Conserved strings in an Ising model with transverse fields on some sites on a graph of five sites and seven bonds

Each site has a spin ½ with Pauli matrices X, Y, Z, and a string is a product of these. Find the lowest eigenvalue E₀, and the next, of
  (a) H = Z₁Z₂ + Z₁Z₃ + Z₂Z₃ + Z₂Z₄ + Z₂Z₅ + Z₃Z₄ + Z₃Z₅ − X₄
  (b) H = −4Z₁Z₂ − 4Z₁Z₃ − 4Z₂Z₃ − 4Z₂Z₄ − 4Z₂Z₅ − 4Z₃Z₄ − 4Z₃Z₅ − X₁
  (c) H = −Z₁Z₂ − Z₁Z₃ − Z₂Z₃ − Z₂Z₄ − Z₂Z₅ − Z₃Z₄ − Z₃Z₅ − X₃

Lower bounds are rounded down. Percentages come from the rounded numbers as printed.

(a) A sum Σ aP of mutually anticommuting strings squares to Σ a², so it is at least −√(Σ a²). Splitting the terms into such groups,
  −X₄ + Z₂Z₄ ≥ −√(1 + 1) = −√2
  Z₁Z₂ + Z₁Z₃ + Z₂Z₃ + Z₃Z₄ + Z₂Z₅ + Z₃Z₅ ≥ −6 (term by term)
and E₀ ≥ −6 − √2 ≥ −7.4143.

The independent strings q₁ = Z₁Z₂, q₂ = Z₁Z₃ and q₃ = Z₂Z₅ commute with each other and with every term, so each can be set to ±1. Since Z₃Z₄ = q₁q₂·Z₂Z₄, Z₁Z₂ = q₁, Z₁Z₃ = q₂, Z₂Z₃ = q₁q₂, Z₂Z₅ = q₃, Z₃Z₅ = q₁q₂q₃,
  H = q₁ + q₂ + q₁q₂ + q₃ + q₁q₂q₃ + (1 + q₁q₂)Z₂Z₄ − X₄.
Here Z₂Z₄ and X₄ anticommute. In a sector their sum is traceless, and gives a square root with either sign.

Each row is a sector. Its lowest level is the constant, if any, minus the length of each vector of coefficients.
q₁ q₂ q₃ | constant | coefficients of Z₂Z₄, X₄ | lowest level
+ + + | 5 | (2, −1) | 5 − √5 ≈ 2.764
+ + − | 1 | (2, −1) | 1 − √5 ≈ −1.236
+ − + | −1 | (0, −1) | −2
+ − − | −1 | (0, −1) | −2
− + + | −1 | (0, −1) | −2
− + − | −1 | (0, −1) | −2
− − + | 1 | (2, −1) | 1 − √5 ≈ −1.236
− − − | −3 | (2, −1) | −3 − √5 ≈ −5.236

Each choice of the q's and of the roots' signs holds two states. So E₀ = −3 − √5 ≈ −5.2361, with two states. The next level is −2, and the gap is 1 + √5 ≈ 3.2361. The first bound was 42% too low.

(b) Grouping the terms,
  −X₁ − 4Z₁Z₂ ≥ −√(1 + 16) = −√17
  −4Z₁Z₃ − 4Z₂Z₃ − 4Z₂Z₄ − 4Z₃Z₄ − 4Z₂Z₅ − 4Z₃Z₅ ≥ −24 (term by term)
and E₀ ≥ −24 − √17 ≥ −28.1232.

The independent strings q₁ = Z₂Z₃, q₂ = Z₂Z₄ and q₃ = Z₂Z₅ commute with each other and with every term, so each can be set to ±1. Since Z₁Z₃ = q₁·Z₁Z₂, Z₂Z₃ = q₁, Z₂Z₄ = q₂, Z₂Z₅ = q₃, Z₃Z₄ = q₁q₂, Z₃Z₅ = q₁q₃,
  H = −4q₁ − 4q₂ − 4q₃ − 4q₁q₂ − 4q₁q₃ + (−4 − 4q₁)Z₁Z₂ − X₁.
Here Z₁Z₂ and X₁ anticommute. In a sector their sum is traceless, and gives a square root with either sign.

q₁ q₂ q₃ | constant | coefficients of Z₁Z₂, X₁ | lowest level
+ + + | −20 | (−8, −1) | −20 − √65 ≈ −28.062
+ + − | −4 | (−8, −1) | −4 − √65 ≈ −12.062
+ − + | −4 | (−8, −1) | −4 − √65 ≈ −12.062
+ − − | 12 | (−8, −1) | 12 − √65 ≈ 3.938
− + + | 4 | (0, −1) | 3
− + − | 4 | (0, −1) | 3
− − + | 4 | (0, −1) | 3
− − − | 4 | (0, −1) | 3

Each choice of the q's and of the roots' signs holds two states. So E₀ = −20 − √65 ≈ −28.0623, with two states. The next level is −4 − √65, and the gap is 16. The first bound was 0.22% too low.

(c) Grouping the terms,
  −X₃ − Z₁Z₃ ≥ −√(1 + 1) = −√2
  −Z₁Z₂ − Z₂Z₃ − Z₂Z₄ − Z₃Z₄ − Z₂Z₅ − Z₃Z₅ ≥ −6 (term by term)
and E₀ ≥ −6 − √2 ≥ −7.4143.

The independent strings q₁ = Z₁Z₂, q₂ = Z₁Z₄ and q₃ = Z₁Z₅ commute with each other and with every term, so each can be set to ±1. Since Z₂Z₃ = q₁·Z₁Z₃, Z₃Z₄ = q₂·Z₁Z₃, Z₃Z₅ = q₃·Z₁Z₃, Z₁Z₂ = q₁, Z₂Z₄ = q₁q₂, Z₂Z₅ = q₁q₃,
  H = −q₁ − q₁q₂ − q₁q₃ + (−1 − q₁ − q₂ − q₃)Z₁Z₃ − X₃.
Here Z₁Z₃ and X₃ anticommute. In a sector their sum is traceless, and gives a square root with either sign.

q₁ q₂ q₃ | constant | coefficients of Z₁Z₃, X₃ | lowest level
+ + + | −3 | (−4, −1) | −3 − √17 ≈ −7.123
+ + − | −1 | (−2, −1) | −1 − √5 ≈ −3.236
+ − + | −1 | (−2, −1) | −1 − √5 ≈ −3.236
+ − − | 1 | (0, −1) | 0
− + + | 3 | (−2, −1) | 3 − √5 ≈ 0.764
− + − | 1 | (0, −1) | 0
− − + | 1 | (0, −1) | 0
− − − | −1 | (2, −1) | −1 − √5 ≈ −3.236

Each choice of the q's and of the roots' signs holds two states. So E₀ = −3 − √17 ≈ −7.1231, with two states. The next level is −1 − √5, and the gap is 2 − √5 + √17 ≈ 3.8870. The first bound was 4.1% too low.